The transverse-field Ising model on a 9-site fragment of the simple cubic lattice, at Γ = 1

With Pauli matrices on 9 sites, H = C − Γ Σ Xᵢ and C = Σ J ZᵢZⱼ over 10 bonds:
J = −1 on 1–2, 2–3, 2–5, 4–5, 4–7, 5–6, 5–8, 6–9, 7–8, 8–9
Bound the lowest energy E₀.

Bounds are rounded outwards (lower ones down, upper ones up), and the values g(b) are rounded down before they are summed. Errors come from the printed bounds.

C is least, −10, in 2 configurations, such as all up. So −10 − 9×1 = −19 ≤ E₀ ≤ −10. Give each site half of its bonds' energy, of size at most ½Σ|J|. Xᵢ anticommutes with that, so E₀ ≥ −2×√(1² + 0.5²) − 4×√(1² + 1²) − 2×√(1² + 1.5²) − √(1² + 2²) ≥ −13.735.

No off-diagonal element is positive, so E₀ ≥ min Hψ/ψ over configurations, for any ψ > 0 (Barta). Take ψ = r^(C/2) with r = 0.666. If flipping site i raises C by 2bᵢ, then Hψ/ψ = Σ g(bᵢ) with g(b) = −b/2 − 0.666ᵇ, which is at least −2.197 at b = 4, −1.796 at 3, −1.444 at 2, −1.166 at 1, −1 at 0, −1.002 at −1, −1.255 at −2, −1.886 at −3, −3.083 at −4. The worst configuration at each value of C:
C | configurations | down spins of the worst | Hψ/ψ
−10 | 2 | {} | g(4) + 2g(3) + 4g(2) + 2g(1) ≥ −13.897
−8 | 6 | {1} | g(4) + g(3) + 4g(2) + 2g(1) + g(−1) ≥ −13.103
−6 | 18 | {1,3} | g(4) + g(3) + 4g(2) + 3g(−1) ≥ −12.775
−4 | 56 | {2} | g(3) + 5g(2) + 2g(−1) + g(−3) ≥ −12.906
−2 | 108 | {5} | 2g(2) + 4g(1) + 2g(0) + g(−4) ≥ −12.635
0 | 132 | {1,5} | 2g(2) + 2g(1) + 2g(0) + 2g(−1) + g(−4) ≥ −12.307
2 | 108 | {1,3,5} | 2g(2) + g(1) + 2g(0) + 2g(−1) + g(−3) + g(−4) ≥ −13.027
4 | 56 | {4,6,8} | g(3) + 2g(1) + 5g(−2) + g(−3) ≥ −12.289
6 | 18 | {1,2,3,4,6,8} | 3g(1) + 4g(−2) + g(−3) + g(−4) ≥ −13.487
8 | 6 | {1,2,4,6,8} | g(1) + 2g(−1) + 4g(−2) + g(−3) + g(−4) ≥ −13.159
10 | 2 | {2,4,6,8} | 2g(−1) + 4g(−2) + 2g(−3) + g(−4) ≥ −13.879
So Barta's bound is E₀ ≥ −13.897.

The eigenvector certifies −12.43280 ≤ E₀ ≤ −12.43279. It has mean X ≈ 0.55, and weight ≈ 0.44 on the 2 minima of C. Optimized Barta and Rayleigh bounds, with sizes counted after symmetry, and errors from that upper end relative to the 2.43279 that it gains below −10:
  log ψ ∝ C (1 parameter): −13.892 (60%) and −12.109 (13%)
  a weight per bond (6 parameters): −13.639 (50%) and −12.158 (11%)
  + ZᵢZⱼ at distance 2 (14 parameters, 0.1 s): −12.807 (15%) and −12.360 (3.0%)
  + all ZᵢZⱼ (19 parameters): −12.679 (10%) and −12.392 (1.7%)
  + any function of each bᵢ (23 parameters): −12.581 (6.1%) and −12.414 (0.77%)
Minimizing ⟨H⟩ subject only to ⟨O†O⟩ ≥ 0 needs no enumeration. It gives −12.721 (12%; 63 moments) with O spanned by 1 and single Paulis, −12.721 (12%; 105 moments) with bond ZZ too and −12.467 (1.4%; 450 moments, 0.2 s) with all bond strings.

The two simple lower bounds at other fields, each retuned:
Γ | anticommutation ≥ | r | Barta ≥ | E₀ ≤
0.25 | −10.30 | 0.43 | −10.45 | −10.15
3 | −29.05 | 0.851 | −29.08 | −27.87
10 | −90.65 | 0.9514 | −90.66 | −90.25